Four particles on a line with contact forces, of masses 2, 2, 3 and 3

In the 1D continuum (ħ = 1), four particles with masses 2, 2, 3 and 3 have
H = p₁²/4 + p₂²/4 + p₃²/6 + p₄²/6 − δ(x₁₂) − 4δ(x₁₃) − 4δ(x₁₄) − 4δ(x₂₃) − 4δ(x₂₄) − 4δ(x₃₄).
E is the bottom of the spectrum at zero total momentum, with no exchange symmetry imposed. Here xᵢⱼ = xᵢ − xⱼ.

Final and intermediate bounds are rounded outwards (lower ones down, upper ones up). Percentage gaps come from the printed bounds.

1. Pairs. If the momentum k is conjugate to a separation x, the lowest level of ak² − gδ(x) is −g²/(4a). A sum of such terms is at least the sum of their minima, and repulsions can be dropped. If each particle splits its kinetic energy equally among its pairs, they get a = 1/6, 5/36, 5/36, 5/36, 5/36, 1/9, and E ≥ −(1/(1/6) + 4·16/(5/36) + 16/(1/9))/4 = −152.7.

2. Local energy. The kinks of ψ = exp(−0.2(5|x₁₂| + 24|x₁₃| + 24|x₁₄| + 24|x₂₃| + 24|x₂₄| + 30|x₃₄|)) cancel every δ. With the particles in a given order, ψ decays along each gap at a rate that sums the coefficients across it. Let Q = Σ (change of rate at a particle)²/(its mass). With rates in units of 0.2, Hψ/ψ = −0.02Q. Up to symmetry, with relative multiplicities marked ×, the orders are
1234 (×2): rates 53, 96, 78; Q = 53²/2 + 43²/2 + 18²/3 + 78²/3 = 4465
1324 (×2): rates 53, 83, 78; Q = 53²/2 + 30²/3 + 5²/2 + 78²/3 = 3745
1342: rates 53, 83, 53; Q = 53²/2 + 30²/3 + 30²/3 + 53²/2 = 3409
3124: rates 78, 83, 78; Q = 78²/3 + 5²/2 + 5²/2 + 78²/3 = 4081
By Barta's inequality the worst order, 1234, gives E ≥ −0.02·4465 = −89.3.

3. The same ψ as a trial state. An order's weight is its relative multiplicity (1 unless marked) over the product of its rates:
Σ weights = 2/396864 + 2/343122 + 1/233147 + 1/504972 ≤ 0.000017138,
Σ weights·Q = 8930/396864 + 7490/343122 + 3409/233147 + 4081/504972 ≥ 0.067033,
so E ≤ −0.02·0.067033/0.000017138 ≤ −78.22.

Result: −89.3 ≤ E ≤ −78.22. Relative to the trial state's total binding, 78.22, the gaps are 95.2% (equal shares) and 14.2% (local energy). Orders equivalent to 1234 hold 29.4% of ψ², and those equivalent to 1324, with the largest weight, hold 34.0%.

The same argument bounds each pair of fragments. Their largest Q add up to one of these values, each shown for one split:
234 and 1: 48²/2 + 6²/3 + 54²/3 = 2136
124 and 3: 29²/2 + 19²/2 + 48²/3 = 1369
34 and 12: 30²/3 + 30²/3 + 5²/2 + 5²/2 = 625
24 and 13: 24²/2 + 24²/3 + 24²/2 + 24²/3 = 960
So the break-up threshold is at least −0.02·2136 = −42.72, and the cluster is bound by at least 35.5.

Second case. Four particles with masses 2, 2, 3 and 3 have
H = p₁²/4 + p₂²/4 + p₃²/6 + p₄²/6 − δ(x₁₂) − 4δ(x₁₃) − 4δ(x₁₄) − 4δ(x₂₃) − 4δ(x₂₄) − 2δ(x₃₄).

1. Pairs. If each particle splits its kinetic energy equally among its pairs, they get a = 1/6, 5/36, 5/36, 5/36, 5/36, 1/9, and E ≥ −(1/(1/6) + 4·16/(5/36) + 4/(1/9))/4 = −125.7.

2. Local energy. The kinks of ψ = exp(−0.2(5|x₁₂| + 24|x₁₃| + 24|x₁₄| + 24|x₂₃| + 24|x₂₄| + 15|x₃₄|)) cancel every δ. With rates in units of 0.2, Hψ/ψ = −0.02Q. Up to symmetry, with relative multiplicities marked ×, the orders are
1234 (×2): rates 53, 96, 63; Q = 53²/2 + 43²/2 + 33²/3 + 63²/3 = 4015
1324 (×2): rates 53, 68, 63; Q = 53²/2 + 15²/3 + 5²/2 + 63²/3 = 2815
1342: rates 53, 68, 53; Q = 53²/2 + 15²/3 + 15²/3 + 53²/2 = 2959
3124: rates 63, 68, 63; Q = 63²/3 + 5²/2 + 5²/2 + 63²/3 = 2671
By Barta's inequality the worst order, 1234, gives E ≥ −0.02·4015 = −80.3.

3. The same ψ as a trial state.
Σ weights = 2/320544 + 2/227052 + 1/191012 + 1/269892 ≤ 0.000023989,
Σ weights·Q = 8030/320544 + 5630/227052 + 2959/191012 + 2671/269892 ≥ 0.075234,
so E ≤ −0.02·0.075234/0.000023989 ≤ −62.72.

Result: −80.3 ≤ E ≤ −62.72. Relative to the trial state's total binding, 62.72, the gaps are 100% (equal shares) and 28.0% (local energy). Orders equivalent to 1234 hold 26.0% of ψ², and those equivalent to 1324, with the largest weight, hold 36.7%.

The same argument bounds each pair of fragments. Their largest Q add up to one of these values, each shown for one split:
234 and 1: 48²/2 + 9²/3 + 39²/3 = 1686
124 and 3: 29²/2 + 19²/2 + 48²/3 = 1369
34 and 12: 15²/3 + 15²/3 + 5²/2 + 5²/2 = 175
24 and 13: 24²/2 + 24²/3 + 24²/2 + 24²/3 = 960
So the break-up threshold is at least −0.02·1686 = −33.72, and the cluster is bound by at least 29.

Third case. Four particles with masses 3, 3, 2 and 2 have
H = p₁²/6 + p₂²/6 + p₃²/4 + p₄²/4 − δ(x₁₂) − δ(x₁₃) − δ(x₁₄) − δ(x₂₃) − δ(x₂₄) − 3δ(x₃₄).

1. Pairs. If each particle splits its kinetic energy equally among its pairs, they get a = 1/9, 5/36, 5/36, 5/36, 5/36, 1/6, and E ≥ −(1/(1/9) + 4/(5/36) + 9/(1/6))/4 = −22.95.

2. Local energy. The kinks of ψ = exp(−0.3(5|x₁₂| + 4|x₁₃| + 4|x₁₄| + 4|x₂₃| + 4|x₂₄| + 10|x₃₄|)) cancel every δ. With rates in units of 0.3, Hψ/ψ = −0.045Q. Up to symmetry, with relative multiplicities marked ×, the orders are
1234 (×2): rates 13, 16, 18; Q = 13²/3 + 3²/3 + 2²/2 + 18²/2 = 670/3
1324 (×2): rates 13, 23, 18; Q = 13²/3 + 10²/2 + 5²/3 + 18²/2 = 830/3
1342: rates 13, 23, 13; Q = 13²/3 + 10²/2 + 10²/2 + 13²/3 = 638/3
3124: rates 18, 23, 18; Q = 18²/2 + 5²/3 + 5²/3 + 18²/2 = 1022/3
By Barta's inequality the worst order, 3124, gives E ≥ −0.045·(1022/3) = −15.33.

3. The same ψ as a trial state.
Σ weights = 2/3744 + 2/5382 + 1/3887 + 1/7452 ≤ 0.0012973,
Σ weights·Q = (1340/3)/3744 + (1660/3)/5382 + (638/3)/3887 + (1022/3)/7452 ≥ 0.32254,
so E ≤ −0.045·0.32254/0.0012973 ≤ −11.18.

Result: −15.33 ≤ E ≤ −11.18. Relative to the trial state's total binding, 11.18, the gaps are 105% (equal shares) and 37.1% (local energy). Orders equivalent to 3124 hold 10.3% of ψ², and those equivalent to 1234, with the largest weight, hold 41.2%.

The same argument bounds each pair of fragments. Their largest Q add up to one of these values, each shown for one split:
234 and 1: 14²/2 + 14²/2 = 196
124 and 3: 9²/3 + 1²/3 + 8²/2 = 178/3
34 and 12: 10²/2 + 10²/2 + 5²/3 + 5²/3 = 350/3
24 and 13: 4²/3 + 4²/2 + 4²/3 + 4²/2 = 80/3
So the break-up threshold is at least −0.045·196 = −8.82, and the cluster is bound by at least 2.36.